A wire network of nine cells at flux 1/12 per square

· 1 2 3
4 5 6 7
8 9 · ·

Equal digits mark the unit squares of one cell, and thin wires follow the cells' outlines. With f = 1/12 flux quanta per square, bound the lowest eigenvalue λ of (−i d/ds − a)², where a is the vector potential along a wire and junctions are Kirchhoff. In a superconductor, λ sets the Little–Parks shift of Tc.

Bounds are rounded outwards (lower ones down, upper ones up). Percentages come from the printed bounds.

From the picture's lower left corner, the junctions are at A(2, 3), B(3, 3), C(1, 2), D(2, 2), E(3, 2), F(4, 2), G(0, 1), H(1, 1), I(2, 1), J(3, 1), K(1, 0). A ring of length P whose flux is δ from an integer costs at least (2πδ/P)². Share out each wire's kinetic energy among rings:

cells enclosed | wires | P | flux | level | share | share×level ≥
5 | CD CH DI HI | 4 | 1/12 | π²/576 | 1/10 | 0.0017
8 | GH GK HK | 4 | 1/12 | π²/576 | 1/5 | 0.0034
1, 5 | AC AD CH DI HI | 6 | 1/6 | π²/324 | 1/5 | 0.0060
3, 7 | BE BF EJ FJ | 6 | 1/6 | π²/324 | 2/5 | 0.0121
5, 8, 9 | CD CH DI GH GK IK | 8 | 1/4 | π²/256 | 1/5 | 0.0077
1, 4, 5, 8 | AC AD CG DI GK HI HK | 10 | 1/3 | π²/225 | 1/10 | 0.0043
1, 5, 6, 7 | AC AD CH DE EF FJ HI IJ | 10 | 1/3 | π²/225 | 1/10 | 0.0043
4, 5, 6, 8 | CD CG DE EJ GK HI HK IJ | 10 | 1/3 | π²/225 | 1/5 | 0.0087
1, 2, 3, 5, 6 | AB AC BF CH EF EJ HI IJ | 10 | 5/12 | π²/144 | 1/10 | 0.0068
1, 3, 5, 6, 7 | AC AD BE BF CH DE FJ HI IJ | 12 | 5/12 | 25π²/5184 | 1/10 | 0.0047
2, 3, 4, 5, 6 | AB AD BF CD CG EF EJ GH HI IJ | 12 | 5/12 | 25π²/5184 | 1/10 | 0.0047
1, 2, 3, 4, 5, 9 | AB AC BF CG DE DI EF GH HK IK | 14 | 1/2 | π²/196 | 1/10 | 0.0050
1, 2, 3, 5, 7, 9 | AB AC BF CH DE DI EJ FJ HK IK | 14 | 1/2 | π²/196 | 1/10 | 0.0050
1, 2, 4, 5, 8, 9 | AB AC BE CG DE DI GK IK | 12 | 1/2 | π²/144 | 1/5 | 0.0137
2, 3, 5, 6, 8, 9 | AB AD BF CD CH EF EJ GH GK IJ IK | 14 | 1/2 | π²/196 | 1/10 | 0.0050
2, 4, 5, 6, 7, 9 | AB AD BE CD CG EF FJ GH HK IJ IK | 14 | 1/2 | π²/196 | 3/10 | 0.0151

No wire's shares may exceed 1 in all, and each wire collects share×level from every ring through it. The phase θ is for later.

wire | cells beside it | ℓ | θ = 2πf∫x dy | share used | cost per probability
AB | 2 | 1 | 0 | 1 | 0.0068 + 0.0047 + 0.0050 + 0.0050 + 0.0137 + 0.0050 + 0.0151 = 0.0553
AC | 1 | 2 | −π/6 | 1 | 0.0060 + 0.0043 + 0.0043 + 0.0068 + 0.0047 + 0.0050 + 0.0050 + 0.0137 = 0.0498
AD | 1, 2 | 1 | −π/3 | 1 | 0.0060 + 0.0043 + 0.0043 + 0.0047 + 0.0047 + 0.0050 + 0.0151 = 0.0441
BE | 2, 3 | 1 | −π/2 | 1 | 0.0121 + 0.0047 + 0.0137 + 0.0151 = 0.0456
BF | 3 | 2 | −2π/3 | 1 | 0.0121 + 0.0068 + 0.0047 + 0.0047 + 0.0050 + 0.0050 + 0.0050 = 0.0433
CD | 1, 5 | 1 | 0 | 1 | 0.0017 + 0.0077 + 0.0087 + 0.0047 + 0.0050 + 0.0151 = 0.0429
CG | 4 | 2 | 0 | 1 | 0.0043 + 0.0087 + 0.0047 + 0.0050 + 0.0137 + 0.0151 = 0.0515
CH | 4, 5 | 1 | −π/6 | 1 | 0.0017 + 0.0060 + 0.0077 + 0.0043 + 0.0068 + 0.0047 + 0.0050 + 0.0050 = 0.0412
DE | 2, 6 | 1 | 0 | 4/5 | 0.0043 + 0.0087 + 0.0047 + 0.0050 + 0.0050 + 0.0137 = 0.0414
DI | 5, 6 | 1 | −π/3 | 1 | 0.0017 + 0.0060 + 0.0077 + 0.0043 + 0.0050 + 0.0050 + 0.0137 = 0.0434
EF | 3, 7 | 1 | 0 | 4/5 | 0.0043 + 0.0068 + 0.0047 + 0.0050 + 0.0050 + 0.0151 = 0.0409
EJ | 6, 7 | 1 | −π/2 | 1 | 0.0121 + 0.0087 + 0.0068 + 0.0047 + 0.0050 + 0.0050 = 0.0423
FJ | 7 | 2 | −2π/3 | 1 | 0.0121 + 0.0043 + 0.0047 + 0.0050 + 0.0151 = 0.0412
GH | 4, 8 | 1 | 0 | 1 | 0.0034 + 0.0077 + 0.0047 + 0.0050 + 0.0050 + 0.0151 = 0.0409
GK | 8 | 2 | 0 | 1 | 0.0034 + 0.0077 + 0.0043 + 0.0087 + 0.0137 + 0.0050 = 0.0428
HI | 5, 9 | 1 | 0 | 1 | 0.0017 + 0.0060 + 0.0043 + 0.0043 + 0.0087 + 0.0068 + 0.0047 + 0.0047 = 0.0412
HK | 8, 9 | 1 | −π/6 | 1 | 0.0034 + 0.0043 + 0.0087 + 0.0050 + 0.0050 + 0.0151 = 0.0415
IJ | 6 | 1 | 0 | 1 | 0.0043 + 0.0087 + 0.0068 + 0.0047 + 0.0047 + 0.0050 + 0.0151 = 0.0493
IK | 9 | 2 | −π/3 | 1 | 0.0077 + 0.0050 + 0.0050 + 0.0137 + 0.0050 + 0.0151 = 0.0515

The cheapest wire bounds the whole, so λ ≥ 0.0409, set by EF and GH. From above, London's trial state has constant modulus. If its phase winds (0, 0, 0, 0, 0, 0, 0, 0, 0) times around the cells, its loop currents 2πj obey Kirchhoff's equations, with lengths as resistances and winding − flux as the source:

4j₁ − j₂ − j₅ = −1/12
−j₁ + 4j₂ − j₃ − j₆ = −1/12
−j₂ + 4j₃ − j₇ = −1/12
4j₄ − j₅ − j₈ = −1/12
−j₁ − j₄ + 4j₅ − j₆ − j₉ = −1/12
−j₂ − j₅ + 4j₆ − j₇ = −1/12
−j₃ − j₆ + 4j₇ = −1/12
−j₄ + 4j₈ − j₉ = −1/12
−j₅ − j₈ + 4j₉ = −1/12

Thus j ≈ (−0.05660, −0.06471, −0.04965, −0.05215, −0.07837, −0.06924, −0.05056, −0.04691, −0.05215), and Σj×(right side) ≈ 0.04336. Times 4π², over the total length 25, this gives λ ≤ 0.06848. The windings (1, 0, 0, 0, 0, 0, 0, 0, 0) give the next-lowest value, 0.3634.

Solving on each wire gives an exact count. The levels below k² number Σ⌊kℓ/π⌋ plus the negative pivots of the Hermitian matrix with diagonal Σ cot kℓ and off-diagonals −Σexp(iθ)/sin kℓ.

Here every kℓ is below π, so only the pivots count.

k | pivots, A to K | count
0.2596 | 9.28, 7.64, 10.5, 10.9, 11.0, 4.45, 6.76, 9.83, 8.82, 2.22, 0.0031 | 0
0.2597 | 9.28, 7.64, 10.5, 10.9, 11.0, 4.45, 6.76, 9.83, 8.81, 2.22, −0.0018 | 1

The count gives 0.067392 ≤ λ ≤ 0.067445. The rings reach 61% of that upper bound, and London's exceeds it by 1.5%.

The three methods at this and other fields:

flux f | rings' bound, best shares | λ | London's bound | windings
1/12 | 0.0429 | 0.067392 to 0.067445 | 0.0685 | (0, 0, 0, 0, 0, 0, 0, 0, 0)
1/6 | 0.129 | 0.229 to 0.230 | 0.274 | (0, 0, 0, 0, 0, 0, 0, 0, 0)
1/4 | 0.200 | 0.360 to 0.361 | 0.434 | (0, 0, 0, 0, 1, 0, 0, 0, 0)
1/3 | 0.156 | 0.456 to 0.457 | 0.550 | (0, 1, 0, 0, 1, 0, 0, 0, 0)
5/12 | 0.248 | 0.451 to 0.452 | 0.573 | (0, 1, 0, 0, 1, 0, 1, 1, 0)
1/2 | 0.357 | 0.449 to 0.450 | 0.567 | (0, 1, 0, 0, 1, 0, 1, 1, 0)